Ground-state phase diagram of the 3-state Potts model on the tetragonal lattice of chains

The infinite tetragonal lattice of chains consists of the integer points (x, y, z), with metric R² = 3x² + 3y² + z². Each site has one of 3 colours s, and H = Σ J δ(sᵢ, sⱼ), counting each pair once, with couplings labelled by symmetry class.

class | R² | example | pairs per site
1 | 1 | (0,0,0) to (0,0,1) | 1
2 | 3 | (0,0,0) to (1,0,0) | 2
5 | 7 | (0,0,0) to (1,0,2), Δz = ±2 | 4

Bound the ground-state energy per site, E₀, for all real J₁, J₂ and J₅.

With spatial averages P = ⟨δ(sᵢ, sⱼ)⟩, the energy per site is E = J₁P₁ + 2J₂P₂ + 4J₅P₅. An inequality that holds in every state of a small cluster can be averaged over all the cluster's symmetry images. That makes it a linear constraint on these moments in any configuration, periodic or not. Below, a, b, c, … are the values on a cluster's sites, in order, and brackets give the classes of their pairs.

On the 4-site cluster a (0,0,2), b (0,0,1), c (0,0,0), d (1,0,0) [ab, bc in class 1; cd in 2; da in 5], one of a = b, b = c, c = d, d ≠ a must fail. Their failure rates obey 2(1 − P₁) + (1 − P₂) + (P₅) ≥ 1, or L₁ = 2 − 2P₁ − P₂ + P₅ ≥ 0.
On the 4-site cluster a (0,0,0), b (0,0,1), c (0,0,2), d (1,0,0) [ab, bc in 1; da in 2; cd in 5], one of a = b, b = c, c = d, d ≠ a must fail. Their failure rates obey 2(1 − P₁) + (1 − P₅) + (P₂) ≥ 1, or L₂ = 2 − 2P₁ + P₂ − P₅ ≥ 0.
On (0,0,0), (0,0,1), (1,0,2) [ab in 1; bc in a further class 3, with R² = 4; ac in 5], weights 1, 1, −1 give ⟨Σ N²⟩ = 3 + 2P₁ − 2P₅ − 2P₃ ≥ 1, or 1 + P₁ − P₅ − P₃ ≥ 0. Here N is the total weight of the sites of one colour, and 3 integers with a given sum have the least Σ N² when as equal as possible. On the rectangle a (0,0,0), b (1,0,0), c (0,0,1), d (1,0,1) [ac, bd in 1; ab, cd in 2; ad, bc in 3], unit weights give ⟨Σ N²⟩ = 4 + 4P₁ + 4P₂ + 4P₃ ≥ 4+1+1, or −1 + 2P₁ + 2P₂ + 2P₃ ≥ 0. Adding these two with weights 2 and 1 cancels P₃ and leaves L₃ = 1 + 4P₁ + 2P₂ − 2P₅ ≥ 0.

These, with the obvious P₁ ≥ 0, P₂ ≥ 0, 1 − P₂ ≥ 0, P₅ ≥ 0 and 1 − P₅ ≥ 0, enclose a polytope with 10 vertices. As E is linear, its least value at a vertex bounds E₀ from below.

vertex | k with Lₖ = 0 | P₁ | P₂ | P₅ | E
I | 1, 2 | 1 | 1 | 1 | J₁ + 2J₂ + 4J₅
II | 1, 2 | 1 | 0 | 0 | J₁
III | – | 0 | 1 | 1 | 2J₂ + 4J₅
IV | – | 0 | 0 | 0 | 0
V | – | 0 | 1 | 0 | 2J₂
VI | 3 | 0 | 0 | 1/2 | 2J₅
VII | 1 | 1/2 | 1 | 0 | (J₁ + 4J₂)/2
VIII | 2 | 1/2 | 0 | 1 | (J₁ + 8J₅)/2
IX | 3 | 1/4 | 0 | 1 | (J₁ + 16J₅)/4
X | 3 | 0 | 1/2 | 1 | J₂ + 4J₅

Periodic structures realize these:
I: colour 1 everywhere.
II: colour 1 where x + y ≡ 0 mod 2; otherwise colour 2 (2-site cell).
III: colour 1 where z ≡ 0 mod 2; otherwise colour 2 (2-site cell).
IV: colour 1 where x + y + z ≡ 0 mod 2; otherwise colour 2 (2-site cell).
V: colour 1 where z ≡ 0 mod 3; colour 2 for 1; otherwise colour 3 (3-site cell).
VI: colour 1 where x + y − z ≡ 0 mod 3; colour 2 for 1; otherwise colour 3 (3-site cell).
VII: colour 1 where z ≡ 0, 1 mod 4; otherwise colour 2 (4-site cell).
VIII: colour 1 where 2x + 2y + z ≡ 0, 1 mod 4; otherwise colour 2 (4-site cell).
IX: colour 1 where 2x + 2y + z ≡ 0 mod 4; colour 2 for 3; otherwise colour 3 (4-site cell).
X: colour 1 where 2x + 2y + z ≡ 0 mod 4; colour 2 for 2; otherwise colour 3 (4-site cell).

As all 10 are realized, the bound is always exact. A realized vertex is a ground state wherever no adjacent vertex (in brackets) is lower, for example:
IV: J₁ ≥ 0 (II), J₂ ≥ 0 (V), J₅ ≥ 0 (VI).
V: J₅ ≥ 0 (III), J₂ ≤ 0 (IV), J₁ ≥ 0 (VII).
VI: J₅ ≤ 0 (IV), J₁ + 8J₅ ≥ 0 (IX), J₂ + 2J₅ ≥ 0 (X).
VII: J₁ + 8J₅ ≥ 0 (I), J₁ ≥ 4J₂ (II), J₁ ≤ 0 (V).
VIII: J₁ + 4J₂ ≥ 0 (I), J₁ ≥ 8J₅ (II), J₁ ≤ 0 (IX).
IX: J₁ + 8J₅ ≤ 0 (VI), J₁ ≥ 0 (VIII), 4J₂ ≥ J₁ (X).
X: J₂ ≥ 0 (III), J₂ + 2J₅ ≤ 0 (VI), J₁ ≥ 4J₂ (IX).

The last table starts from the box in which each moment has its own range, and admits the Lₖ by cluster size. It counts the region's vertices and those that a structure realizes. The searches whose results were kept took 0.08 s, with candidate clusters and inequalities already listed.

inequalities | vertices | realized | relative volume
none | 8 | 5 | 1.22
up to 4 sites | 10 | 10 | 1.00